A pseudospin-9/2 Bose gas with collision energies 7, 0, 2, 4, 1: bounds for all particle numbers

N bosons share the 10 states of a pseudospin f = 9/2, such as the lowest Landau level of a sphere with 9 vortices. With n_F the number of pairs of total spin F = 1, 3, 5, 7, 9,
H = 7 n₁ + 2 n₅ + 4 n₇ + n₉.
Bound the ground-state energy E_N for every N, and the energy per pair e = lim 2E_N/N².

After allowing for any numerical error, bounds are rounded outwards (lower ones down, upper ones up), and the certificate's constant and x_F terms down. Gaps and percentages come from the printed numbers.

The energy per pair is linear in the fractions x_F of pairs with each F, and any condensate bounds it from above. In one Zeeman state the x_F are squared Clebsch–Gordan coefficients, and the energies are about 1 for |9/2⟩, 2.412 for |7/2⟩, 2.083 for |5/2⟩, 1.568 for |3/2⟩ and 2.499 for |1/2⟩. The lowest has x = (0, 0, 0, 0, 1). Among all superpositions of two Zeeman states, the following have the two lowest interior minima. The state √p |5/2⟩ + √(1 − p) |1/2⟩ has at most (2302/1105) p² + (6075/2431) (1 − p)² + 1.3943 p(1 − p), which is at most 1.481 at p = 0.565. The state √p |7/2⟩ + √(1 − p) |3/2⟩ has at most (41/17) p² + 1.56836 (1 − p)² + (3388/1105) p(1 − p), which is at most 1.567 at p = 0.039. A search over all 10 amplitudes finds nothing below the best of these, so e ≤ 1.000, with x ≈ (0, 0, 0, 0, 1.000).

For k = 1, …, 9, the rank-k multipole's square, N + 2 Σ R_k(F) n_F with the 6j symbol R_k(F) = 10{9/2 9/2 F; 9/2 9/2 k}, isn't negative. So G_k = Σ R_k(F) x_F ≥ −1/(N − 1), which tends to 0. Minimizing over the x_F under such conditions bounds e from below. Start from e ≥ 0 at x₃ = 1, and each time impose the violated one that gains most. Bounds come from the unrounded minima.
1. G₆ = (130 x₁ − 160 x₃ + 104 x₅ + 247 x₇ + 9 x₉)/858 is −0.186 there. Imposing G₆ ≥ 0 gives e ≥ 0.946, at x₃ = 9/169 and x₉ = 160/169. In its place, G₄ (which was −0.40) would give 0.762, G₇ (which was −0.26) would give 0.746 and G₁ (which was −0.76) would give 0.480.
2. G₇ = (5746 x₁ − 11424 x₃ + 19176 x₅ + 4603 x₇ + 81 x₉)/43758 is −0.0122 there. Imposing G₇ ≥ 0 gives e ≥ 0.965, at x₃ ≈ 0.077, x₅ ≈ 0.042 and x₉ ≈ 0.881.
All 9 now hold. As Σ x_F = 1,
7 x₁ + 2 x₅ + 4 x₇ + x₉ ≥ 0.9641 + 3.05 G₆ + 1.52 G₇ + 5.3741 x₁ + 1.9979 x₇,
so for every N, 0.9641 N(N − 1) − 4.57 N ≤ 2E_N ≤ N(N − 1). This certificate is rounded. The unrounded one, which isn't printed, proves the stronger 0.965.

Unrounded, the best condensate has, for k ≤ 8, G₁ ≈ 0.82, G₂ ≈ 0.55, G₃ ≈ 0.29, G₄ ≈ 0.13, G₅ ≈ 0.042, G₆ ≈ 0.010, G₇ ≈ 0.0019, G₈ ≈ 0.00021. Its excess of 0.0359 over 0.9641 comes from the certificate's terms (multiplier times value in the unrounded state), led by 3.05·0.0105 for G₆ (89%) and 1.52·0.00185 for G₇ (8%). The other 3% is rounding.

Any q of the bosons have at least the q-particle ground energy, so that energy per pair also bounds e. It can be taken for the plain H, or after subtracting the best multiples of the G_k.
q | levels | e ≥, plain | e ≥, with G_k | gap | time
2 | 5 | 0.000 | 0.965 | 2.9% | <1 ms
3 | 15 | 0.669 | 0.966 | 2.8% | 80 ms
4 | 43 | 0.933 | 0.979 | 1.7% | 0.1 s
6 | 227 | 0.999 | 0.999 | 0.082% | 90 ms
8 | 910 | 0.999 | 0.999 | 0.082% | 0.9 s
Gaps are shares of 122/55 − 1.000, the gain over the mean pair energy. So 0.999 ≤ e ≤ 1.000, with the lower bound from the row q = 6, whose own certificate isn't printed.

At finite N, the bounds on E_N are:
N | ≥ (same certificate) | ≥ (linear program at this N) | ≤ (diagonalization) | ≤ (condensate)
5 | −1.8 | 3.2 | 10.0 | 10.0
6 | 0.7 | 5.7 | 15.0 | 15.0
8 | 8.7 | 13.8 | 28.0 | 28.0
9 | 14.1 | 18.9 | 36.0 | 36.0
12 | 36.2 | 41.4 | 66.0 | 66.0